Both bounds from the moments of r₁₂: masses 3 and 1 with the repulsion e^(−r/10)/(6r)

In the 3D continuum, two particles around a fixed centre have, in scaled units,
H = p₁²/6 + p₂²/2 − 1/r₁ − 1/r₂ + V, with V = e^(−r₁₂/10)/(6r₁₂).
Bound the lowest energy E.

Final and intermediate bounds are rounded outwards (lower ones down, upper ones up), with their terms rounded in the safe direction and Δ down. Gaps come from the printed bounds.

1. The bare state. Without V the ground state is φ = exp(−3r₁ − r₂), at −2, and the next level is 3/8 higher. That alone gives E ≥ −2. Convolving the two clouds gives u = r₁₂ the density −(81u/64 − 81u²/16)e^(−2u) + (81u/64 + 27u²/16)e^(−6u), so
⟨u⟩ = 205/128, ⟨u²⟩ = 10/3, ⟨u³⟩ = 9851/1152, ⟨u⁴⟩ = 235/9;
⟨ue^(u/10)⟩ ≈ 1.982423, ⟨u²e^(u/10)⟩ ≈ 4.336148, ⟨u³e^(u/10)⟩ ≈ 11.69525, ⟨u⁴e^(u/10)⟩ ≈ 37.55791, ⟨u⁵e^(u/10)⟩ ≈ 140.0485;
⟨e^(−u/10)/u⟩ ≈ 0.7981108, ⟨e^(−u/10)⟩ ≈ 0.8551868, ⟨ue^(−u/10)⟩ ≈ 1.306990, ⟨u²e^(−u/10)⟩ ≈ 2.594768, ⟨u³e^(−u/10)⟩ ≈ 6.347006.

2. Lower bounds. For any f(u), write ⟨f⟩φ as fφ plus a part orthogonal to φ. A state's overlap with the first is limited by its ⟨V⟩, and with the second by its excitation energy, through Cauchy–Schwarz. So E ≥ −2 + Δ whenever 0 < Δ < 3/8 and ⟨f⟩²/Δ ≥ ⟨f²/V⟩ + Var f/(3/8 − Δ).
f = 1 is Bazley's choice: ⟨1/V⟩ ≤ 11.895 allows Δ = 0.08406, so E ≥ −1.91594.
f = 1 − 0.22u: f² = 1 − 0.44u + 0.0484u², ⟨f⟩ ≥ 0.64765, ⟨f²/V⟩ ≤ 3.8435 and Var f ≤ 0.03719. As 0.64765²/0.10535 ≥ 3.8435 + 0.03719/(3/8 − 0.10535), E ≥ −1.89465.
f = 1 − 0.4u + 0.045u²: f² = 1 − 0.8u + 0.25u² − 0.036u³ + 0.002025u⁴, ⟨f⟩ ≥ 0.50937, ⟨f²/V⟩ ≤ 2.2130 and Var f ≤ 0.03766. As 0.50937²/0.11016 ≥ 2.2130 + 0.03766/(3/8 − 0.11016), E ≥ −1.88984.

3. Upper bounds. The trial state g(u)φ lies ⟨(2/3)g′² + Vg²⟩/⟨g²⟩ above −2.
g = 1: E ≤ −2 + 0.13302 = −1.86698.
g = 1 + 0.13u: g² = 1 + 0.26u + 0.0169u² and g′² = 0.0169, so E ≤ −2 + (0.01127 + 0.17376)/1.4727 ≤ −1.87436.
A quadratic term would gain less than 0.0002 (uncertified).

Result: −1.88984 ≤ E ≤ −1.87436. Relative to the trial energy's rise above step 1, 0.12564, the gaps are 33.1% (constant f), 16.1% (linear f) and 12.3% (quadratic f).

Second case. Two particles around a fixed centre have, in scaled units,
H = p₁²/6 + p₂²/2 − 1/r₁ − 1/r₂ + V, with V = e^(−r₁₂/10)/(10r₁₂).

1. The bare state. Without V the ground state is φ = exp(−3r₁ − r₂), at −2, and the next level is 3/8 higher. That alone gives E ≥ −2. Convolving the two clouds gives u = r₁₂ the density −(81u/64 − 81u²/16)e^(−2u) + (81u/64 + 27u²/16)e^(−6u), so
⟨u⟩ = 205/128, ⟨u²⟩ = 10/3, ⟨u³⟩ = 9851/1152, ⟨u⁴⟩ = 235/9;
⟨ue^(u/10)⟩ ≈ 1.9824231, ⟨u²e^(u/10)⟩ ≈ 4.3361480, ⟨u³e^(u/10)⟩ ≈ 11.695248, ⟨u⁴e^(u/10)⟩ ≈ 37.557914, ⟨u⁵e^(u/10)⟩ ≈ 140.04853;
⟨e^(−u/10)/u⟩ ≈ 0.79811083, ⟨e^(−u/10)⟩ ≈ 0.85518678, ⟨ue^(−u/10)⟩ ≈ 1.3069901, ⟨u²e^(−u/10)⟩ ≈ 2.5947683, ⟨u³e^(−u/10)⟩ ≈ 6.3470056.

2. Lower bounds. Now E ≥ −2 + Δ whenever 0 < Δ < 3/8 and ⟨f⟩²/Δ ≥ ⟨f²/V⟩ + Var f/(3/8 − Δ).
f = 1 is Bazley's choice: ⟨1/V⟩ ≤ 19.825 allows Δ = 0.05044, so E ≥ −1.94956.
f = 1 − 0.23u: f² = 1 − 0.46u + 0.0529u², ⟨f⟩ ≥ 0.63164, ⟨f²/V⟩ ≤ 6.0648 and Var f ≤ 0.04065. As 0.63164²/0.06439 ≥ 6.0648 + 0.04065/(3/8 − 0.06439), E ≥ −1.93561.
f = 1 − 0.44u + 0.052u²: f² = 1 − 0.88u + 0.2976u² − 0.04576u³ + 0.002704u⁴, ⟨f⟩ ≥ 0.46864, ⟨f²/V⟩ ≤ 3.0716 and Var f ≤ 0.04230. As 0.46864²/0.06842 ≥ 3.0716 + 0.04230/(3/8 − 0.06842), E ≥ −1.93158.

3. Upper bounds. The trial state g(u)φ lies ⟨(2/3)g′² + Vg²⟩/⟨g²⟩ above −2.
g = 1: E ≤ −2 + 0.079812 ≤ −1.92018.
g = 1 + 0.07u: g² = 1 + 0.14u + 0.0049u² and g′² = 0.0049, so E ≤ −2 + (0.003267 + 0.092425)/1.2405 ≤ −1.92286.
A quadratic term would gain less than 0.0002 (uncertified).

Result: −1.93158 ≤ E ≤ −1.92286. Relative to the trial energy's rise above step 1, 0.07714, the gaps are 34.6% (constant f), 16.5% (linear f) and 11.3% (quadratic f).

Third case. Two particles around a fixed centre have, in scaled units,
H = p₁²/6 + p₂²/2 − 1/r₁ − 1/r₂ + V, with V = e^(−r₁₂/10)/(20r₁₂).

1. The bare state. Without V the ground state is φ = exp(−3r₁ − r₂), at −2, and the next level is 3/8 higher. That alone gives E ≥ −2. Convolving the two clouds gives u = r₁₂ the density −(81u/64 − 81u²/16)e^(−2u) + (81u/64 + 27u²/16)e^(−6u), so
⟨u⟩ = 205/128, ⟨u²⟩ = 10/3, ⟨u³⟩ = 9851/1152, ⟨u⁴⟩ = 235/9;
⟨ue^(u/10)⟩ ≈ 1.982423, ⟨u²e^(u/10)⟩ ≈ 4.336148, ⟨u³e^(u/10)⟩ ≈ 11.69525, ⟨u⁴e^(u/10)⟩ ≈ 37.55791, ⟨u⁵e^(u/10)⟩ ≈ 140.0485;
⟨e^(−u/10)/u⟩ ≈ 0.7981108, ⟨e^(−u/10)⟩ ≈ 0.8551868, ⟨ue^(−u/10)⟩ ≈ 1.306990, ⟨u²e^(−u/10)⟩ ≈ 2.594768, ⟨u³e^(−u/10)⟩ ≈ 6.347006.

2. Lower bounds. Now E ≥ −2 + Δ whenever 0 < Δ < 3/8 and ⟨f⟩²/Δ ≥ ⟨f²/V⟩ + Var f/(3/8 − Δ).
f = 1 is Bazley's choice: ⟨1/V⟩ ≤ 39.649 allows Δ = 0.02522, so E ≥ −1.97478.
f = 1 − 0.24u: f² = 1 − 0.48u + 0.0576u², ⟨f⟩ ≥ 0.61562, ⟨f²/V⟩ ≤ 11.495 and Var f ≤ 0.04426. As 0.61562²/0.03260 ≥ 11.495 + 0.04426/(3/8 − 0.03260), E ≥ −1.9674.
f = 1 − 0.46u + 0.056u²: f² = 1 − 0.92u + 0.3236u² − 0.05152u³ + 0.003136u⁴, ⟨f⟩ ≥ 0.44994, ⟨f²/V⟩ ≤ 5.6392 and Var f ≤ 0.04411. As 0.44994²/0.03509 ≥ 5.6392 + 0.04411/(3/8 − 0.03509), E ≥ −1.96491.

3. Upper bounds. The trial state g(u)φ lies ⟨(2/3)g′² + Vg²⟩/⟨g²⟩ above −2.
g = 1: E ≤ −2 + 0.039906 ≤ −1.96009.
g = 1 + 0.03u: g² = 1 + 0.06u + 0.0009u² and g′² = 0.0009, so E ≤ −2 + (0.0006 + 0.042530)/1.0990 ≤ −1.96075.
A quadratic term would gain less than 0.00006 (uncertified).

Result: −1.96491 ≤ E ≤ −1.96075. Relative to the trial energy's rise above step 1, 0.03925, the gaps are 35.7% (constant f), 16.9% (linear f) and 10.6% (quadratic f).